Sturmian bounds for Li₂H₆¹¹⁺ as a piece of the square lattice

Nuclei 1–8, of charges 1, 1, 3, 3, 1, 1, 1, 1, are fixed in the xy plane at (0,2), (1,2), (2,0), (2,1), (2,2), (2,3), (3,2) and (4,2), in units of 0.6. An electron in ℝ³, at distances r₁, …, r₈ from them, has H = −½Δ − 1/r₁ − 1/r₂ − 3/r₃ − 3/r₄ − 1/r₅ − 1/r₆ − 1/r₇ − 1/r₈ in atomic units. We enclose its ground energy E.

Bounds are rounded outwards (lower ones down, upper ones up), and the ratios Mv/v up for E's lower bound and down for its upper one. Gaps and percentages of −E come from the printed bounds.

The point group C₂v makes the sites within {1,8} and {2,7} equivalent. The table gives the distances Rᵢⱼ, the potential of the other charges Zⱼ, and ⟨H⟩ (rounded up) in each nucleus's own 1s orbital. Distances, overlaps and matrices are shown rounded, but used unrounded.
site | to 1 | to 2 | to 3 | to 4 | to 5 | to 6 | to 7 | to 8 | Σ Zⱼ/Rᵢⱼ | 1s energy
1 | 0 | 0.6 | 1.70 | 1.34 | 1.2 | 1.34 | 1.8 | 2.4 | 8.22 | −7.06
2 | 0.6 | 0 | 1.34 | 0.849 | 0.6 | 0.849 | 1.2 | 1.8 | 11.7 | −8.40
3 | 1.70 | 1.34 | 0 | 0.6 | 1.2 | 1.8 | 1.34 | 1.70 | 9.06 | −13.1
4 | 1.34 | 0.849 | 0.6 | 0 | 0.6 | 1.2 | 0.849 | 1.34 | 11.3 | −15.2
5 | 1.2 | 0.6 | 1.2 | 0.6 | 0 | 0.6 | 0.6 | 1.2 | 14.2 | −9.01
6 | 1.34 | 0.849 | 1.8 | 1.2 | 0.6 | 0 | 0.849 | 1.34 | 9.68 | −7.71
Site 4 gives E ≤ −15.2, and merging all 12 units of charge gives E ≥ −72.

In the inner product of −½Δ + k²/2, k/rᵢ = Σₙ Pᵢₙ/n, where Pᵢₙ projects on the n² Sturmians of shell n about site i (hydrogen orbitals, all with exponent k). So H ≥ −k²/2 exactly when K = Σ ZᵢPᵢₙ/n is at most k (Birman–Schwinger). Past shell N, replacing 1/n by 1/(N+1) raises K and gives a lower bound on E, while replacing it by 0 gives an upper bound. As Σₙ Pᵢₙ = 1, either leaves a finite matrix.

For N = 1, K ≤ 6 + ½Σ ZᵢPᵢ₁, and that sum's nonzero eigenvalues are those of Mᵢⱼ = S(Rᵢⱼ)Zⱼ, with the overlap S(R) = (1+kR)e^(−kR). For a positive v, the top one lies between the least and greatest (Mv)ᵢ/vᵢ (Collatz–Wielandt). At k = 7.7, S(0.6) = 0.055, S(0.849) = 0.011, S(1.2) = 0.00099 and the rest are under 0.0005. Here are M, with its columns summed over equivalent sites, and a v:
M | 1,8 | 2,7 | 3 | 4 | 5 | 6 | v | Mv/v
1 | 1.000 | 0.055 | <0.001 | 0.001 | 0.001 | <0.001 | 1 | 1.058
2 | 0.055 | 1.001 | 0.001 | 0.033 | 0.055 | 0.011 | 1 | 1.157
3 | <0.001 | 0.001 | 3 | 0.166 | 0.001 | <0.001 | 1 | 3.168
4 | 0.001 | 0.022 | 0.166 | 3 | 0.055 | 0.001 | 1 | 3.246
5 | 0.002 | 0.111 | 0.003 | 0.166 | 1 | 0.055 | 1 | 1.338
6 | 0.001 | 0.022 | <0.001 | 0.003 | 0.055 | 1 | 1 | 1.082
So K ≤ 6 + 3.246/2 ≤ 7.7, and E ≥ −29.645.
For the upper bound, K ≥ Σ ZᵢPᵢ₁. At k = 4, S(0.6) = 0.308, S(0.849) = 0.148, S(1.2) = 0.048, S(1.34) = 0.030, S(1.70) = 0.0088, S(1.8) = 0.0061 and S(2.4) = 0.00072. Here are M, with its columns summed over equivalent sites, and a v:
M | 1,8 | 2,7 | 3 | 4 | 5 | 6 | v | Mv/v
1 | 1.001 | 0.315 | 0.026 | 0.089 | 0.048 | 0.030 | 0 | –
2 | 0.315 | 1.048 | 0.089 | 0.443 | 0.308 | 0.148 | 2 | 4.352
3 | 0.018 | 0.059 | 3 | 0.925 | 0.048 | 0.006 | 9 | 4.063
4 | 0.059 | 0.295 | 0.925 | 3 | 0.308 | 0.048 | 10 | 4.019
5 | 0.095 | 0.617 | 0.143 | 0.925 | 1 | 0.308 | 4 | 4.021
6 | 0.059 | 0.295 | 0.018 | 0.143 | 0.308 | 1 | 1 | 4.421
So K reaches 4.019 ≥ 4, and E ≤ −8.

More shells, with k tuned, give these bounds in interval arithmetic. Only functions invariant under C₂v are needed, as the ground state is positive.
N | functions | tail 12/(N+1) | lower | upper | gap/(−E) | time
1 | 6 | 6 | −28.8 | −8.1 | 131% | 50 ms
2 | 20 | 4 | −20.0 | −10.8 | 58% | 40 ms
3 | 48 | 3 | −17.4 | −12.9 | 28% | 50 ms
4 | 92 | 12/5 | −16.5 | −14.3 | 14% | 50 ms
6 | 248 | 12/7 | −16.04 | −15.51 | 3.3% | 0.1 s
8 | 520 | 4/3 | −15.95 | −15.74 | 1.3% | 0.4 s
12 | 1540 | 12/13 | −15.898 | −15.834 | 0.40% | 4.7 s
13 | 1918 | 6/7 | −15.893 | −15.842 | 0.32% | 6.8 s
From N = 8 to 13 the gap falls like N^−2.9. The upper bound passes site 4's −15.2 by N = 6. An uncertified Ritz calculation in 398 Gaussians gives −15.874.

A cut only misprices the weight beyond it. Here, uncertified, are the N = 13 trial state's weights ⟨Pᵢₙ⟩ in percent, the Gaussians' ⟨1/rᵢ⟩ = −∂E/∂Zᵢ, and the same derivative of the N = 2 lower bound.
site | n=1 | 2 | 3 | 4 | 5 | 6 | 7 | n>7 | ⟨1/rᵢ⟩ | at N=2
1 | <0.1 | 0.7 | 5.0 | 17.2 | 29.7 | 23.2 | 9.0 | 15.2 | 0.723 | 1.81
2 | 1.9 | 10.9 | 28.7 | 31.6 | 14.2 | 4.9 | 2.5 | 5.3 | 1.12 | 1.83
3 | 25.5 | 31.0 | 27.7 | 10.4 | 2.4 | 0.9 | 0.5 | 1.6 | 2.07 | 3.70
4 | 67.0 | 24.7 | 6.1 | 0.8 | 0.6 | 0.2 | 0.1 | 0.5 | 3.15 | 4.05
5 | 8.6 | 26.6 | 34.0 | 17.9 | 6.1 | 2.4 | 1.2 | 3.2 | 1.52 | 1.93
6 | 0.3 | 2.4 | 10.3 | 22.7 | 26.4 | 16.8 | 7.8 | 13.3 | 0.803 | 1.81
So ⟨−½Δ⟩ ≈ −15.87 + 2×0.723 + 2×1.12 + 3×2.07 + 3×3.15 + 1.52 + 0.803 ≈ 5.8. Cutting only some sites from 8 shells to 2 drops the lower bound from −15.95 to −17.18 for {1,8} (7.8% of −E), −16.61 for {2,7} (4.2%), −16.48 for {6} (3.3%), −16.23 for {3} (1.8%), −16.12 for {5} (1.1%) and −16.01 for {4} (0.38%).

Multiplying every length by t, at N = 8, with the nuclear repulsion U ≥ 62.42/t:
t | E | gap/(−E) | E + U at least
0.25 | [−36.073, −36.032] | 0.11% | 213
0.5 | [−24.483, −24.405] | 0.32% | 100
0.75 | [−19.10, −18.96] | 0.74% | 64.1
1 | [−15.95, −15.74] | 1.3% | 46.4
1.25 | [−13.88, −13.58] | 2.2% | 36.0
1.5 | [−12.43, −12.02] | 3.4% | 29.1
2 | [−10.57, −9.87] | 7.1% | 20.6
E rises with t (Lieb–Simon), so each row's lower bound holds out to the next, starting from −72 at t = 0. That keeps E + U above Li²⁺'s −4.5 for all t ≤ 2.